Relaxation rate of a birth–death process with inflow

A count n = 0, 1, 2, … rises by one at rate b(n) = 16 (inflow) and falls by one at rate d(n) = n + 4 min(n, 6) (decay + service). Bound the generator's gap Δ, with no cut-off on n.

Bounds are rounded outwards (lower ones down, upper ones up), and the constant B in Hardy's inequality is rounded up. Percentages come from the printed bounds.

For any observable f, the differences f(n+1) − f(n) decay under a tridiagonal matrix whose row n is −d(n), a(n) = b(n) + d(n+1), −b(n+1). Constants drop out, so its lowest level is Δ. A positive trial vector with successive ratios v(n) gives Chen's Barta-type bound Δ ≥ inf κ(n), κ = a(n) − d(n)/v(n−1) − b(n+1)v(n).
With v = 1, κ = 1 for n ≥ 6, and runs 5, 5, 5, 5, 5, 5, 1, 1, 1, …. Its least value is at n = 6, so Δ ≥ 1.
With v = 8/7, κ = (7n + 96)/56 for n ≥ 6, and runs 19/7, 187/56, 111/28, 257/56, 73/14, 327/56, 69/28, 145/56, 19/7, …. Its least value is at n = 6, so Δ ≥ 69/28.

From π(n+1)/π(n) = b(n)/d(n+1), the equilibrium π runs 0.0401, 0.1283, 0.2053, 0.2190, 0.1752, 0.1121, 0.0598, 0.0309, 0.0154, 0.0075, 0.0035, …, with median 3. Hardy's inequality gives Δ ≥ 1/(4B), where B is the largest product of a tail's probability and the resistance Σ1/(πb) between it and the median. From the unrounded π, the largest on each side are 0.1684 × 0.7915 for n ≤ 1 and 0.2321 × 0.6421 for n ≥ 5. So Δ ≥ 1/(4 × 0.15) ≥ 1.66.

To force κ ≥ x, take p(n) = b(n+1)v(n) from the pivots p(n) = a(n) − x − b(n)d(n)/p(n−1):
n | b | d | a | p at x = 3.96, rounded down | at 3.97, up
0 | 16 | 0 | 21 | 17.04 | 17.03
1 | 16 | 5 | 26 | 17.345 | 17.333
2 | 16 | 10 | 31 | 17.815 | 17.8
3 | 16 | 15 | 36 | 18.568 | 18.547
4 | 16 | 20 | 41 | 19.806 | 19.777
5 | 16 | 25 | 46 | 21.844 | 21.805
6 | 16 | 30 | 47 | 21.066 | 21.017
7 | 16 | 31 | 48 | 20.494 | 20.431
8 | 16 | 32 | 49 | 20.057 | 19.971
9 | 16 | 33 | 50 | 19.715 | 19.592
10 | 16 | 34 | 51 | 19.446 | 19.264
11 | 16 | 35 | 52 | 19.242 | 18.961
12 | 16 | 36 | 53 | 19.105 | 18.652
13 | 16 | 37 | 54 | 19.053 | 18.291
14 | 16 | 38 | 55 | 19.129 | 17.79
15 | 16 | 39 | 56 | 19.419 | 16.955
16 | 16 | 40 | 57 | – | 15.284
17 | 16 | 41 | 58 | – | 11.11
18 | 16 | 42 | 59 | – | −5.456
As p(15) ≥ (6/5)b(16), continue with v = 6/5. Then κ(16 + j) − 3.96 ≥ (25j + 76)/150 ≥ 0, so Δ ≥ 3.96. The pivot −5.456 shows that a finite block has a level at or below 3.97, so Δ ≤ 3.97.

The same two tests, with x optimized:
pivots kept | tail v | Δ ≥ | Δ ≤ | width over the best upper bound | seconds
4 | 9/7 | 3.02 | 8.31 | 133% | 0.02
7 | 7/5 | 3.45 | 5.46 | 51% | 0.02
11 | 5/4 | 3.930 | 4.32 | 9.8% | 0.02
14 | 6/5 | 3.9583 | 4.054 | 2.4% | 0.03
18 | 8/7 | 3.96425 | 3.9733 | 0.23% | 0.02
21 | 9/8 | 3.96435 | 3.9655 | 0.029% | 0.03
25 | 10/9 | 3.96436 | 3.96441 | 0.0013% | 0.03

So 3.96436 ≤ Δ ≤ 3.96441, a width of 0.0013% of the upper bound. Hardy reaches 42% of that bound, and v = 8/7 reaches 62%. The test function n has ⟨b⟩/Var n ≈ 16.0/3.70, about 1.09 times that bound (uncertified).